Density-matrix conditions for a 10-site piece of the triangular lattice in the attractive Hubbard model

The sites, with one orbital each, lie on a triangular grid:

 1   2   3
   4   5   6   7
     8       9
      10

The 15 nearest-neighbour bonds are 1–2–3, 4–5–6–7, 1–4, 2–4, 2–5, 3–5, 3–6, 4–8, 5–8, 6–9, 7–9 and 8–10. The Hamiltonian is H = −t Σ hᵢⱼ + U Σ nᵢ↑nᵢ↓, where hᵢⱼ = Σσ (c†ᵢσ cⱼσ + h.c.) hops along a bond. Here t = 1 and U = −4, so energies are in units of t.

We bound E₀, the lowest energy of this finite lattice model with eight electrons and any spin, by minimizing ⟨H⟩ under conditions that every two-electron density matrix obeys. The dual solutions are verified in interval arithmetic.

Bounds are rounded outwards (lower ones down, upper ones up, after a tiny safety margin that can shift even round values). Gaps, gains and their percentages come from the printed numbers.

The one-electron levels are −3.531, −2.094, −1.107, −0.731, 0.226, 1 (twice), 1.496, 1.657 and 2.085, so eight free electrons close a shell below a gap of 0.957. The best determinant found gives E₀ ≤ −22.235 and a Lanczos vector of spin 0 over 44,100 determinants gives E₀ ≤ −23.813, a correlation energy of 1.578.

Averaged over spin rotations and the symmetry (7↔9), the one- and two-electron density matrices have 1883 distinct entries, which fix ⟨H⟩ and are tied by ⟨Σnᵢ⟩ = 8 and ⟨c†c(Σnᵢ − 8)⟩ = 0. Condition D asks for ⟨A†A⟩ ≥ 0 for every combination A of products cc, which gives blocks of 55 singlet and 45 triplet pairs. Alone, it lets all 28 electron pairs take the ground state of two electrons with the one-body terms divided by 7. That energy is at least −4.0852 for a singlet and −0.8037 for a triplet, so E₀ ≥ 28×(−4.0852) = −114.3856. This puts 3.44 electrons in one orbital.

Q does the same for c†c†, and G for c†c less a constant, with 100 charge and 100 spin operators. T1 and T2 ask for ⟨A†A + AA†⟩ ≥ 0 with A made of ccc or of c†cc, in which three-electron terms cancel. Here their terms lie on at most two sites or on one of the 25 connected triples. Symmetry splits the blocks further.

conditions | largest block | seconds | E₀ ≥ | gap/correlation energy
DQ | 46 | 2.0 | −113.566 | 5688%
DG | 82 | 5.0 | −24.270 | 29%
DQG | 82 | 4.9 | −24.211 | 25%
DQG + T1 | 118 | 6.2 | −24.147 | 21%
DQG + T2 terms within a bond | 90 | 5.1 | −24.200 | 25%
DQG + T2 terms on any two sites | 228 | 8.1 | −24.053 | 15%
DQG + T1 + T2 | 363 | 23 | −23.946 | 8.4%

The optima found violate the missing conditions by these lowest eigenvalues, for A with a unit vector of coefficients over distinct products of spin orbitals.

optimum | Q (singlet, triplet) | G (charge, spin) | T1 (spin ½, 3/2) | T2 (spin ½, 3/2)
D | −1.5, −1.5 | −6.8, −10 | −2.1, −2.1 | −10, −10
DQ | imposed | −3.0, −3.1 | −0.42, −0.29 | −3.1, −3.1
DG | −0.040, ≥ 0 | imposed | −0.034, −0.0063 | −0.053, −0.029
DQG | imposed | imposed | −0.028, −0.0068 | −0.050, −0.033
DQG + T1 | imposed | imposed | imposed | −0.036, −0.023

A most violated T2 operator at the DQG optimum has 3%, 63% and 34% of its weight on one, two and three sites. Of the 0.265 that T1 and T2 gain together, T1 alone brings 24% and T2 within bonds 4%. Taking one block out of DQG lowers its unrounded bound by 88.826 for G's spin block, 0.059 for Q's singlets, 0.053 for G's charge block, 0.044 for D's singlets and 0.005 for D's triplets, and by under 0.001 for Q's triplets. Some of the uncertified optimal moments compare with the symmetry-averaged trial state's as follows.

moment | DQ | DQG | all five | trial state
⟨n₁⟩ | 0.864 | 1.018 | 1.018 | 1.040
⟨n₂⟩ | 0.754 | 0.682 | 0.641 | 0.609
⟨n₃⟩ | 0.824 | 0.948 | 0.948 | 0.991
⟨n₄⟩ | 0.755 | 0.685 | 0.672 | 0.660
⟨n₅⟩ | 0.748 | 0.671 | 0.666 | 0.649
⟨n₁↑n₁↓⟩ | 3.007 | 0.412 | 0.404 | 0.408
⟨n₂↑n₂↓⟩ | 2.608 | 0.225 | 0.192 | 0.170
⟨n₃↑n₃↓⟩ | 2.859 | 0.362 | 0.352 | 0.365
⟨n₄↑n₄↓⟩ | 2.611 | 0.229 | 0.208 | 0.198
⟨n₅↑n₅↓⟩ | 2.581 | 0.216 | 0.197 | 0.181
⟨h₁₂⟩ | 0.170 | 0.915 | 0.913 | 0.927
⟨h₁₄⟩ | 0.170 | 0.978 | 1.023 | 1.070
⟨h₂₃⟩ | 0.168 | 0.708 | 0.691 | 0.671
⟨h₂₄⟩ | 0.162 | 0.762 | 0.783 | 0.791
⟨h₂₅⟩ | 0.158 | 0.640 | 0.651 | 0.650
⟨S₁·S₂⟩ | −0.012 | −0.053 | −0.057 | −0.061
⟨S₁·S₄⟩ | −0.012 | −0.059 | −0.066 | −0.073
⟨S₂·S₃⟩ | −0.012 | −0.033 | −0.036 | −0.037
⟨S₂·S₄⟩ | −0.011 | −0.038 | −0.044 | −0.048
natural occupation 3 | 0.965 | 1.724 | 1.711 | 1.730
natural occupation 4 | 0.923 | 1.571 | 1.607 | 1.683
natural occupation 5 | 0.826 | 0.297 | 0.315 | 0.264
natural occupation 6 | 0.718 | 0.175 | 0.171 | 0.164

As the electron number N varies, the first three rungs give these lower bounds.

N | best determinant | trial spin | E₀ ≤ | DQ | DG | DQG | last gap/correlation energy
4 | −13.432 | 0 | −14.279 | −26.634 | −14.353 | −14.343 | 7.6%
5 | −15.057 | 1/2 | −15.980 | −42.267 | −16.898 | −16.876 | 97%
6 | −18.144 | 0 | −19.240 | −62.016 | −19.524 | −19.490 | 23%
7 | −19.592 | 1/2 | −20.902 | −85.812 | −21.948 | −21.902 | 76%
8 | −22.235 | 0 | −23.813 | −113.566 | −24.270 | −24.211 | 25%
9 | −23.457 | 1/2 | −24.913 | −145.093 | −26.308 | −26.164 | 86%
10 | −25.919 | 0 | −27.504 | −180.001 | −28.163 | −27.962 | 29%